Moment hierarchy for the spin-1/2 anisotropic XY model on a modulated body-centred cubic lattice, J = (1, 0.3), η = −0.5

Spins 1/2 with Pauli matrices X, Y, Z sit on an infinite body-centred cubic lattice with a periodic pattern of couplings. Its 3D cell has one site (A), and A(0,0,1) is A shifted by (0,0,1) cells. Each cell's four bonds form two symmetry classes:
class 1, J₁ = 1: A–A(0,0,1) (making chains)
class 2, J₂ = 0.3: A–A(1,0,0), A–A(0,1,0), A–A(1,1,1) (making a connected net)
H = Σ J (XᵢXⱼ + η YᵢYⱼ) counts each bond once, with η = −0.5. Bound the ground-state energy per site, e.

Bounds and proved ranges are rounded outwards (lower ends down, upper ends up). Gaps and percentages come from the printed numbers.

Let x₁, x₂ be the means of ⟨XX⟩ over each class and y₁, y₂ those of ⟨YY⟩ over each class. Then e = x₁ + 0.9 x₂ − 0.5 y₁ − 0.45 y₂. Squares give a first bound. Products are symmetrized, so that anticommuting strings cancel, and a string outside H is bounded by ±1.
Call A site 0 and A(0,0,1), A(0,0,−1), A(1,0,0), A(−1,0,0), A(0,1,0), A(0,−1,0), A(1,1,1), A(−1,−1,−1) sites 1 to 8, with T₁ = X₀X₁+X₀X₂, T₂ = X₀X₃+X₀X₄+X₀X₅+X₀X₆+X₀X₇+X₀X₈, T₃ = Y₀Y₁+Y₀Y₂ and T₄ = Y₀Y₃+Y₀Y₄+Y₀Y₅+Y₀Y₆+Y₀Y₇+Y₀Y₈. For V = 4.11 + T₁ + 0.28 T₂ − 0.47 T₃ − 0.15 T₄,
  0 ≤ V² = 16.8921 + 8.22 T₁ + 2.3016 T₂ − 3.8634 T₃ − 1.233 T₄ + T₁² + 0.56 T₁T₂ − 0.94 T₁T₃ − 0.3 T₁T₄ + 0.0784 T₂² − 0.2632 T₂T₃ − 0.084 T₂T₄ + 0.2209 T₃² + 0.141 T₃T₄ + 0.0225 T₄².
On average T₁ = 2x₁, T₂ = 6x₂, T₃ = 2y₁, T₄ = 6y₂, T₁² ≤ 4, T₁T₂ ≤ 12, T₁T₃ ≥ −2, T₁T₄ = 0, T₂² ≤ 36, T₂T₃ = 0, T₂T₄ ≥ −6, T₃² ≤ 4, T₃T₄ ≤ 12 and T₄² ≤ 36, so 16.44 x₁ + 13.8096 x₂ − 7.7268 y₁ − 7.398 y₂ ≥ −36.2041.
Multiplying by 0.06083 gives e ≥ −2.2023 + R, with the remainder R = −0.00005 x₁ + 0.05997 x₂ − 0.02998 y₁ + 0.00003 y₂ (rounded away from zero). Since x₁ ≤ 1, x₂ ≥ −1, y₁ ≤ 1 and y₂ ≥ −1, R ≥ −0.09003. So e ≥ −2.2924.

Any state bounds e from above. These repeat a unit along the given cell vectors, perhaps with commuting or disjoint gates on top, so that interval arithmetic can evaluate them on the infinite lattice.
optimized unit | repeated by | e ≤
two unentangled spins | (1,1,0) (1,0,1) (0,1,1) | −1.9 + 10⁻⁶
two spins with 8 commuting gates exp(−iθSᶻSᶻ), one a bond, in local axes | (1,1,0) (1,0,1) (0,1,1) | −1.9269
one 16-site cluster | (2,2,0) (2,0,2) (0,2,2) | −1.9187
one 16-site cluster joined by four 4-site gates | (2,2,0) (2,0,2) (0,2,2) | −1.9243

The matrix ⟨P†Q⟩ over any list of operators is positive semidefinite in every state. A ground state averaged over symmetries keeps its energy, so entries can be equated under translations and 12 point operations, and many vanish or coincide by spin symmetries and time reversal. Optimizing over the remaining entries, or moments, is a semidefinite program, whose dual certificate is verified in interval arithmetic. The list is centred on A, with 1 included, and reach is the sum of an operator's sites' distances from the centre, in bonds. For example, with A, A(0,0,1), A(1,0,0), A(0,0,−1) as sites 0 to 3, the matrix's real part includes
P \ Q | X₀ | X₁ | X₂ | iZ₀Y₂ | iZ₀Y₃
X₀ | 1 | x₁ | x₂ | y₂ | y₁
X₁ | x₁ | 1 | ⟨X₁X₂⟩ | 0 | 0
X₂ | x₂ | ⟨X₁X₂⟩ | 1 | −⟨Z₀Z₂⟩ | 0
iZ₀Y₂ | y₂ | 0 | −⟨Z₀Z₂⟩ | 1 | ⟨Y₂Y₃⟩
iZ₀Y₃ | y₁ | 0 | 0 | ⟨Y₂Y₃⟩ | 1

rung | operators added (how many) | moments | e ≥ | relative gap to −1.9269 | uncertified x₁, x₂, y₁, y₂ | seconds
1 | X, Y, Z to reach 1 (27); H's own bond strings to reach 1 (16) | 21 | −2.1243 | 10% | −0.89, −0.89, 0.45, 0.45 | <0.1
2 | X, Y, Z to reach 4 (567); H's own bond strings to reach 3 (128) | 712 | −2.1243 | 10% | −0.89, −0.89, 0.45, 0.45 | 2
3 | other Pauli strings on bonds to reach 1 (56) | 788 | −1.9303 | 0.18% | −0.99, −0.98, 0.10, 0.03 | 4
4 | products of spins two steps apart to reach 2 (486) | 3086 | −1.9290 | 0.11% | −0.99, −0.98, 0.10, 0.03 | 23

Starting from rung 3's −1.9303, each group of operators is either dropped or extended by one shell, and the extensions' gains were used to choose rung 4:
operators | e ≥ if dropped | next reach (how many) | moments | e ≥ if extended
X, Y, Z | −1.9562 | not run | – | –
H's own bond strings | −1.9303 | 5 (432) | 1788 | −1.9303
other Pauli strings on bonds | −2.1243 | 3 (448) | 1845 | −1.9301
products of spins two steps apart | absent | 2 (486) | 3086 | −1.9290
Dropping other Pauli strings on bonds costs most, 0.194 or 5706% of that rung's gap. Of the extensions that were run, that of products of spins two steps apart gains most, 0.0013 or 38% of that rung's gap.

Rung 4 raises the −2.2924 worked out above to −1.9290, with a separate certificate that isn't printed. So −1.9290 ≤ e ≤ −1.9269, which is 0.0269 to 0.0290 below the unentangled state's −1.9. Diagonalizing 16 sites with periods (2,2,0) (2,0,2) (0,2,2) gives an uncertified −1.9287. Minimizing and maximizing a mean under rung 3 and e ≤ −1.9269 bounds it too.
symmetry-averaged mean | rung 4, uncertified | best trial state | proved range
x₁ | −0.988 | −0.990 | −0.996 to −0.976
x₂ | −0.979 | −0.982 | −0.991 to −0.959
y₁ | 0.097 | 0.088 | not run
y₂ | 0.026 | 0.021 | 0.006 to 0.049
XX on A–A(1,1,0) (2 steps) | 0.978 | not run | 0.958 to 0.991
XX on A–A(1,−1,0) (2 steps) | 0.978 | not run | 0.956 to 0.990
XX on A–A(2,1,0) (3 steps) | −0.978 | not run | −0.990 to −0.956
XX on A–A(2,0,1) (3 steps) | −0.978 | not run | not run
XX on A–A(2,2,0) (4 steps) | 0.979 | not run | not run

At other values of η, rung 3 and a state with commuting gates, its repeating unit and angles chosen afresh for each row, give these bounds, beside the rung's uncertified means:
η | e ≥ | e ≤ | relative gap | x₁ | x₂ | y₁ | y₂ | XX on A–A(1,1,0)
−1.1 | −2.2156 | −2.1862 | 1.3% | −0.25 | −0.13 | 0.90 | 0.86 | 0.11
−0.9 | −2.0110 | −1.9858 | 1.3% | −0.91 | −0.87 | 0.24 | 0.12 | 0.87
−0.7 | −1.9615 | −1.9524 | 0.47% | −0.97 | −0.95 | 0.15 | 0.05 | 0.95
−0.3 | −1.9107 | −1.9097 | 0.052% | −1.00 | −0.99 | 0.06 | 0.01 | 0.99
−0.1 | −1.9012 | −1.9010 | 0.011% | −1.00 | −1.00 | 0.02 | 0.005 | 1.00
0.3 | −1.9107 | −1.9097 | 0.052% | −1.00 | −0.99 | −0.06 | −0.01 | 0.99